Delsarte–Yudin and Cohn–Woo three-point bounds for 26 particles on the sphere S⁸ with the Riesz repulsion 1/r¹²

N = 26 classical particles lie on the unit sphere in ℝ⁹, and r is the chord between two. The energy E sums 1/r¹² over all 325 pairs, and E₀ is its minimum.

Bounds are rounded outwards (lower ones down, upper ones up). The percentages that pairs and triples leave or close come from the printed bounds, and shares of the slack are rounded so that they add up.

With t = x·y = 1 − r²/2, a pair has f(t) = 1/(2 − 2t)⁶. The zonal polynomials of S⁸ are P₁ = t, P₂ = (9t² − 1)/8, P₃ = (11t³ − 3t)/8, P₄ = (143t⁴ − 66t² + 3)/80, … By the addition theorem, each structure factor S_k = 1 + (1/13) Σ_pairs P_k(t) is a sum of squares. For h = Σ c_k P_k,
E = 338 c₀ − 13 h(1) + Σ_pairs (f − h) + 13 Σ_(k≥1) c_k S_k,
so E₀ ≥ 338 c₀ − 13 h(1) if h ≤ f and c₁, c₂, … ≥ 0.

Where should h touch f? The uniform moments are ⟨t^j⟩ = 0, 1/9, 0, 1/33, … If S₁ to S_m vanished, a particle's 25 partners would have Σ t^j = 26⟨t^j⟩ − 1 = −1, 17/9, −1, −7/33, … up to j = m. Rule m, the Gauss or Radau quadrature for these sums, puts w partners at each root t of a polynomial. As f's derivatives are nonnegative, its Hermite interpolant there is an h ≤ f. Each has c_k ≥ 0, and proves E₀ ≥ 13 Σ w f. The last column is the rule's own 1 + Σ w P_(m+1)(t), which no real configuration can make negative. All entries are calculated from the unrounded t and w.
m | polynomial | t (w) | f(t) | lower bound | S_(m+1)
1 | 25t + 1 | −1/25 (25) | 0.01235 | 4.01 | −2.1
2 | (t + 1)(27t − 1) | −1 (1.86), 1/27 (23.14) | 0.0002441, 0.01960 | 5.90 | −1.2
3 | 18t² + 9t − 1 | −0.594 (4.86), 0.094 (20.14) | 0.0009540, 0.02818 | 7.43 | 1.5
At m = 4, the rule has a root outside (−1, 1). Rule 3 has S₅ = 1.6, S₆ = 0.65, S₇ = 0.83, S₈ = 1.1, S₉ = 1.0, and nothing negative up to k = 16, so by duality those degrees add nothing.

For an explicit h of degree 3, round the nodes to −0.6, −0.6, 0.1, 0.1 (doubled where h is tangent). Calculated unrounded and shown to 4 decimals, f's divided differences are
order 0: 0.0009, 0.0009, 0.0294, 0.0294
order 1: 0.0035, 0.0407, 0.196
order 2: 0.0531, 0.2219
order 3: 0.2411
h = 0.0009 + 0.0035(t + 0.6) + 0.0531(t + 0.6)² + 0.2411(t + 0.6)²(t − 0.1)
= 0.0135 + 0.1251t + 0.3184t² + 0.2411t³
= 0.0488 + 0.1909 P₁ + 0.283 P₂ + 0.1754 P₃.
Here f − h = (t + 0.6)²(t − 0.1)² f⁽⁴⁾(ξ)/24 ≥ 0, h(1) = 0.6981 and E₀ ≥ 7.4.

Could real particles follow rule 3? Call its shells A, B. The polynomials ℓ_a = Σ ℓ_ak P_k that are 1 on shell a and 0 on the others are 0.1362 − 1.4552 P₁, 0.8638 + 1.4552 P₁. Sums of their products would be uniform averages, so a pair in shell c, at t, would carry 26 Σ ℓ_ak ℓ_bk P_k(t)/n_k − ℓ_a(1)δ_bc − ℓ_b(1)δ_ac triangles with the other sides a and b, where n_k = 1, 9 counts harmonics. The table uses the unrounded t and ℓ.
ab on c | Gram determinant | count
AA on A | −0.475 | −0.511
AB on A | 0.352 | 4.371
BB on A | 0.62 | 15.769
AA on B | 0.352 | 1.055
AB on B | 0.62 | 3.805
BB on B | 0.975 | 15.335
The count is negative for AA on A. About one particle, each of its B partners would see others at azimuthal cosines −0.608 (×3.805), 0.086 (×15.335), so (from the unrounded values) their structure factors on S⁷ would start 0, 0, 0.22, 1.46, 1.53, 0.62.

For three distinct particles x, y, z let u = x·y, v = x·z, p = y·z − uv and q = (1 − u²)(1 − v²). The zonal polynomials of the azimuths about x become Q₀ = 1, Q₁ = p, Q₂ = (8p² − q)/7, Q₃ = (10p³ − 3pq)/7, Q₄ = (40p⁴ − 20p²q + q²)/21, Q₅ = (56p⁵ − 40p³q + 5pq²)/21, … Averaged over triples, M_k[i, j] = 24⟨u^i v^j Q_k⟩ + ⟨u^(i+j) (1 − u²)^k⟩ is positive semidefinite, by the same addition theorem, and the Gram determinant requires q ≥ p². A semidefinite program adds this up to total degree D, and interval arithmetic verifies its bound.
D | moments | nearest shells t (w) with w > 0.06, uncertified | lower bound | seconds
6 | 22 | −1 (0.2), −0.57 (4.6), −0.05 (2.7), 0.11 (17.5) | 7.657 | 0.2
8 | 40 | −0.55 (3.5), −0.46 (2.7), 0.11 (16.5), 0.16 (2.2) | 8.176 | 0.2
10 | 66 | −0.51 (6.3), 0.12 (18.7) | 8.177 | 1.4
12 | 101 | −0.51 (6.3), 0.12 (18.7) | no gain | 2.1

The best of 1000 numerical descents has, numerically, 4 kinds of site (16 + 4 + 4 + 2), with t from −0.726 to 0.204. Its verified energy gives 8.177 ≤ E₀ ≤ 8.504. Pairs alone leave 13% of the upper bound. Triples close 21.1% of that at D = 6, 69.5% at D = 8, 69.6% at D = 10 and 69.6% at D = 12, leaving 3.8%.

At D = 8 the gain over pairs (uncertified) falls to 40% without M₀, 28% without M₁ and 92% without M₂. It stays above 95% without any one of q ≥ p², M₃ and M₄. At D = 12, S₁ to S₅ are 0, 0, 0.28, 1.1, 1.6 in the relaxed optimum (where 0 means under 10⁻⁴) and 5.4×10⁻⁵, 0.034, 0.23, 1.2, 1.5 in the trial. On the trial, the certificate's slack comes from penalized triangles (42%), M₂ (22%), M₁ (17%), pairs off the contacts (13%) and smaller terms (6%). No pair's slack can exceed the gap, so interval bounds on it show that a ground state has every r ≥ 0.91.